An image state above a dielectric film

A film of thickness d = 10 and permittivity 1.5 lies on a metal, so v = 0.05/z + 0.24Σ (−0.2)ⁿ⁻¹/(z + 10n) over n ≥ 1. In atomic units H = −½ d²/dz² + V on the continuum z > 0, with a hard wall at 0 and V = −v. Enclose E, the second level.

Bounds are rounded outwards (lower ones down, upper ones up), and coefficients so as to raise the parabola. Gaps and percentages come from the printed numbers.

Near 0, v ≈ 0.05/z + 0.02188, and far out v ≈ 0.25/z − (5/3)/z². Since V ≥ −0.25/z, the Coulomb level with one node, n = 2, gives E ≥ −0.25²/(2·2²) = −1/128. V is concave in z², so it lies below the parabola −0.005443 + 0.00000047z² that touches at z = 60. Its frequency is ω = √0.00000094, so E ≤ −0.005443 + 3.5ω ≤ −0.002049.

Some values, each from the unrounded v:
z | z·v | V | parabola
1 | 0.0698 | −0.0698 | −0.00544
4 | 0.112 | −0.0279 | −0.00544
10 | 0.156 | −0.0156 | −0.00540
20 | 0.189 | −0.00946 | −0.00526
30 | 0.205 | −0.00684 | −0.00502
40 | 0.215 | −0.00537 | −0.00469
60 | 0.225 | −0.00375 | −0.00375
100 | 0.234 | −0.00234 | −7.43e-4
200 | 0.242 | −0.00121 | 0.0134

Temple's E ≥ ⟨H⟩ − variance/(ρ − ⟨H⟩) needs a floor ρ under all but two levels. Counting nodes in a staircase below V gives ρ = −0.00214.

Lehmann's and Ritz's bounds from z (1 + (α − 0.05)z)exp(−αz), with a geometric sequence of α chosen afresh in each row. The moments (uncertified) are Ritz's, and the variance is that of the mixture with the highest Temple bound. Gaps are relative to the binding at the best upper bound.
functions | first α | ratio | ⟨z⟩ | ⟨v⟩ | variance | lower | upper | gap/binding | seconds, given the α
2 | 0.076 | 1.3 | 44.5 | 0.00615 | 2.2e-8 | −0.003853 | −0.003839 | 0.0036 | 0.02
3 | 0.076 | 1.2 | 43.1 | 0.00641 | 1.5e-9 | −0.00384522 | −0.00384474 | 1.2e-4 | 0.01
4 | 0.08 | 1.3 | 42.9 | 0.00642 | 7.9e-11 | −0.003845156 | −0.003845127 | 7.5e-6 | 0.01
6 | 0.06 | 1.2 | 42.9 | 0.00642 | 1.2e-12 | −0.00384513402 | −0.00384513344 | 1.5e-7 | 0.02

So −0.00384513402 ≤ E ≤ −0.00384513344. Half of the variance comes from z < 15 with two functions, and from z < 120 with 6. Relative to the binding energy, the earlier lower bound falls short of the best upper one by 103% (Coulomb). The state is bound by about 105 meV, 2.3 nm above the wall on average.

Some low levels:
level | parabola | lower | upper
1 | −0.0068 | −0.0095101 | −0.0095100
2 | −0.002049 | −0.0038452 | −0.0038451
3 | −0.000933 | −0.0020951 | −0.0020950
4 | −0.000524 | −0.0013193 | −0.0013192
The first two levels' upper bounds give binding energies in the ratio 2.5, against 4 for 1/z.